Exactly solvable pieces for the SU(4) Heisenberg model on the anisotropic kagome lattice, J = (1, 1/3)

SU(4) spins, each with four colours, sit on the infinite anisotropic kagome lattice. Its 2D cell has three sites (A, B1, B2), and B1(0,1) is B1 shifted by (0,1) cells. Each cell's six bonds form two symmetry classes:
class 1, J₁ = 1: A–B1, A–B1(0,1), A–B2, A–B2(−1,1) (making a connected net)
class 2, J₂ = 1/3: B1–B2, B1–B2(−1,0) (making chains)
H = Σ J Pᵢⱼ counts each bond once, and Pᵢⱼ swaps two sites' colours. Bound the ground-state energy per site, e.

Decimal bounds are rounded outwards (lower ones down, upper ones up). Gaps and percentages come from the printed numbers.

Let pₖ be the mean of ⟨P⟩ over class k. The classes have 4/3 and 2/3 bonds per site, so e = (4/3)p₁ + (2/9)p₂. An operator inequality on a small piece, averaged over its symmetry copies, constrains p₁ and p₂ in any state. Minimizing e under such constraints gives a lower bound. A piece's sites are numbered as listed. The sum C of all swaps within a set equals Σ (column − row) over the boxes of its Young diagram, which has at most four rows, and subsets' diagrams combine by the Littlewood–Richardson rule. Diagrams are given by row lengths, in the order of the C terms.

Single bonds allow −1 ≤ p₁, p₂ ≤ 1, so e ≥ −14/9, with the optimum p = (−1, −1).

Stars.
(a) On the four-arm star {A, B1, B2, B1(0,1), B2(−1,1)}, P₁₂+P₁₃+P₁₄+P₁₅ = C(1…5) − C(2…5) has minimum −3, at [2,1³] [2,1,1] (C = −5, −2), and next −2, for example at [2,2,1] [2,2] (C = −2, 0). Its four bonds of class 1 give 4p₁ ≥ −3, which the last optimum's −4 violates.
(b) The four-arm star {B1, A, B2, A(0,−1), B2(−1,0)} has the levels of (a). Its bonds 1–2, 1–4 (class 1) and 1–3, 1–5 (class 2) give 2p₁ + 2p₂ ≥ −3, which the last optimum's −4 violates.
By (a) and (b), e = (5/18)(4p₁) + (1/9)(2p₁ + 2p₂) ≥ −5/6 − 1/3 = −7/6, now at p = (−3/4, −3/4).

Simplices gain nothing, as p = (−3/4, −3/4) still satisfies the one inequality kept for these pieces: 2p₁ + p₂ ≥ −3, from equal weights on the triangle {A, B1, B2}.

Pieces with weighted inner bonds gain nothing, as p = (−3/4, −3/4) still satisfies all 10 inequalities kept for these pieces, which aren't listed here.

Trial states give upper bounds.
A group of n sites, antisymmetrized in n colours, has P = −1 inside. Between groups of n and m sites with s colours in common, ⟨P⟩ = s/(nm).
Colour {A, B1(0,1), B2(−1,1)} with 1,2,3, {B1, A(0,−1), B2(−1,0)} with 2,3,4 and {B2, B1(1,0), A(1,−1)} with 1,2,4, and repeat by (1,1) and (1,−2). Then p₁ = (6 × (−1) + 6 × 2/9)/12 = −7/18 and p₂ = (3 × (−1) + 3 × 2/9)/6 = −7/18, so e ≤ −49/81 < −0.6049.
Colour {A, B2, B1(0,1), B2(−1,1)} with 1,2,3,4, {B1, A(0,−1), B1(0,−1), B2(0,−1)} with 1,2,3,4 and {A(0,1), B1(0,2), A(−1,2), B2(−1,2)} with 1,2,3,4, and repeat by (2,−4) and (1,0). Then p₁ = (9 × (−1) + 7 × 1/4)/16 = −29/64 and p₂ = (3 × (−1) + 5 × 1/4)/8 = −7/32, so e ≤ −47/72 < −0.6527.
Random colours have e = 7/18, and the second state gains 25/24 on that.

Each row keeps the pieces above it, except in the last column. Gaps run from the exact fractions above to the −47/72 of the second state, relative to that gain.
pieces added | inequalities kept for these pieces (the strongest for each left side) | e ≥ | gap | e ≥ from these and single bonds
single bonds | 4 | −1.5556 | 87% | −1.5556
stars | 5 | −1.1667 | 49% | −1.1667
simplices | 1 | −1.1667 | 49% | −1.5556
pieces with weighted inner bonds | 10 | −1.1667 | 49% | −1.5556
Of the inequalities kept in all rows together, 13 aren't printed above, as no bound in the table needs them.

So −1.1667 ≤ e ≤ −0.6527. The second state leaves slack 19/16 in (a) and 53/32 in (b). Multiplied by 5/18 and 1/9, that is 64% and 36% of the gap of 37/72. With e ≤ −47/72, single bonds and the lettered inequalities force −0.750 ≤ p₁ ≤ −0.322. Separable pairs have p₁ ≥ 0, so there are entangled bonds in class 1.

With unweighted pieces alone, the bound depends on the number of colours as follows:
colours | inequalities that decide | e ≥
2 | 4p₁ ≥ −1 (four-arm star); 2p₁ + p₂ ≥ 0 (triangle) | −2/9
3 | 4p₁ ≥ −2 (four-arm star); 2p₁ + 2p₂ ≥ −2 (four-arm star) | −7/9
4 | 4p₁ ≥ −3 (four-arm star); 2p₁ + 2p₂ ≥ −3 (four-arm star) | −7/6
5, 6 or 8 | p₁ ≥ −1 (bond); p₂ ≥ −1 (bond) | −14/9